Thermal magnetization of the spin-½ Heisenberg antiferromagnet in a field on the dual bow-tie lattice with two types of bond at T = 6

The infinite dual bow-tie lattice has sites A, B and C in each cell (x,y). With a bare letter meaning cell 0, the bonds of type 1 are the translates of A–B, A–B(1,0) and A–C(0,−1); those of type 2 are the translates of B–C and B–C(−1,0). Each site has Pauli matrices σ = (X, Y, Z), and H is the sum of σᵢ·σⱼ over bonds of type 1, (1/2) σᵢ·σⱼ over bonds of type 2 and −4 Zᵢ over sites. Bound ⟨Z₁⟩, where spin 1 is on A, in any equilibrium state at temperature T = 6 that has all of H's symmetries.

Bounds are rounded outwards (lower ones down, upper ones up), unless marked "about". Gaps come from the printed numbers.

In equilibrium no local operator a can lower the free energy, which gives the energy–entropy balance ⟨a†[H,a]⟩/T ≥ ⟨a†a⟩ ln(⟨a†a⟩/⟨aa†⟩). The right side is convex, and so at least its tangent (1 + t)⟨a†a⟩ − c⟨aa†⟩ whenever c ≥ eᵗ.

Number the nearby sites 2 = B, 3 = B(1,0), 4 = C(0,−1), 5 = A(−1,0), 6 = C, 7 = C(−1,0). Then [H, X₁] = −2iZ₁Y₂ + 2iY₁Z₂ − 2iZ₁Y₃ + 2iY₁Z₃ − 2iZ₁Y₄ + 2iY₁Z₄ − 8iY₁ and [H, Z₁] = −2iY₁X₂ + 2iX₁Y₂ − 2iY₁X₃ + 2iX₁Y₃ − 2iY₁X₄ + 2iX₁Y₄, and so on. Symmetry, with complex conjugation, reduces the averages needed below to m₁ = ⟨Z₁⟩, m₂ = ⟨Z₂⟩, m₃ = ⟨X₁X₂⟩, m₄ = ⟨Z₁Z₂⟩, m₅ = ⟨Z₄⟩, m₆ = ⟨X₁X₄⟩, m₇ = ⟨Z₁Z₄⟩, m₈ = ⟨X₂X₆⟩ and m₉ = ⟨Z₂Z₆⟩. Each inequality is scaled to whole numbers.

For a lower bound:
a = X₁ + iY₁ has ⟨a†a⟩ = 2 − 2m₁, ⟨aa†⟩ = 2 + 2m₁ and ⟨a†[H,a]⟩ = −16 + 16m₁ + 8m₂ − 8m₃ − 8m₄ + 4m₅ − 4m₆ − 4m₇, and with t = 1/2, c = 5/3 gives −7 + 27m₁ + 4m₂ − 4m₃ − 4m₄ + 2m₅ − 2m₆ − 2m₇ ≥ 0.
The positive operator (1 − Z₃)(1 − Z₁) gives 1 − m₁ − m₂ + m₄ ≥ 0.
Added with weights 1, 4, these make −3 + 23m₁ − 4m₃ + 2m₅ − 2m₆ − 2m₇ ≥ 0. As no m exceeds 1 in size, m₁ ≥ −7/23, about −0.304.

For an upper bound:
a = X₂ + iY₂ has ⟨a†a⟩ = 2 − 2m₂, ⟨aa†⟩ = 2 + 2m₂ and ⟨a†[H,a]⟩ = −16 + 8m₁ + 16m₂ − 8m₃ − 8m₄ + 4m₅ − 4m₈ − 4m₉, and with t = 0, c = 1 gives −4 + 2m₁ + 10m₂ − 2m₃ − 2m₄ + m₅ − m₈ − m₉ ≥ 0.
a = X₁ − iY₁ has ⟨a†a⟩ = 2 + 2m₁, ⟨aa†⟩ = 2 − 2m₁ and ⟨a†[H,a]⟩ = 16 + 16m₁ − 8m₂ − 8m₃ − 8m₄ − 4m₅ − 4m₆ − 4m₇, and with t = 2, c = 15/2 gives 35 − 55m₁ − 4m₂ − 4m₃ − 4m₄ − 2m₅ − 2m₆ − 2m₇ ≥ 0.
The positive operator (1 + X₁X₃)(1 + Y₁Y₃) gives 1 + 2m₃ − m₄ ≥ 0.
The positive operator (1 − Z₃)(1 − Z₁) gives 1 − m₁ − m₂ + m₄ ≥ 0.
Added with weights 3, 2, 7, 21, these make 86 − 125m₁ + m₂ − m₅ − 4m₆ − 4m₇ − 3m₈ − 3m₉ ≥ 0. As no m exceeds 1 in size, m₁ ≤ 102/125, about 0.816.

Imposing this for every a on k connected sites, at 12 equally spaced t up to ±2.2, with stationarity and positive density matrices on k + 1 sites, is a semidefinite program. Gaps are relative to the last interval's midpoint, 0.375.
k | shapes of k sites | unknown averages | m₁ ≥ | m₁ ≤ | gap | time
1 | 3 | 9 | −0.230 | 0.732 | 257% | 0.1 s
2 | 3 | 51 | 0.156 | 0.551 | 105% | 0.3 s
3 | 8 | 349 | 0.258 | 0.492 | 62% | 23 s

At k = 3, the range is [−1.000, 1.000] without the balance inequalities, [0.187, 0.766] with only the negative t, [0.223, 0.498] with only the positive t, and [0.226, 0.504] with four t up to ±1.8. Leaving out stationarity gives [0.248, 0.503]. At other temperatures, with the t spaced to suit, it is [0.137, 0.154] at T = 24, [0.217, 0.285] at T = 12, [0.202, 0.717] at T = 3 and [0.084, 0.827] at T = 3/2.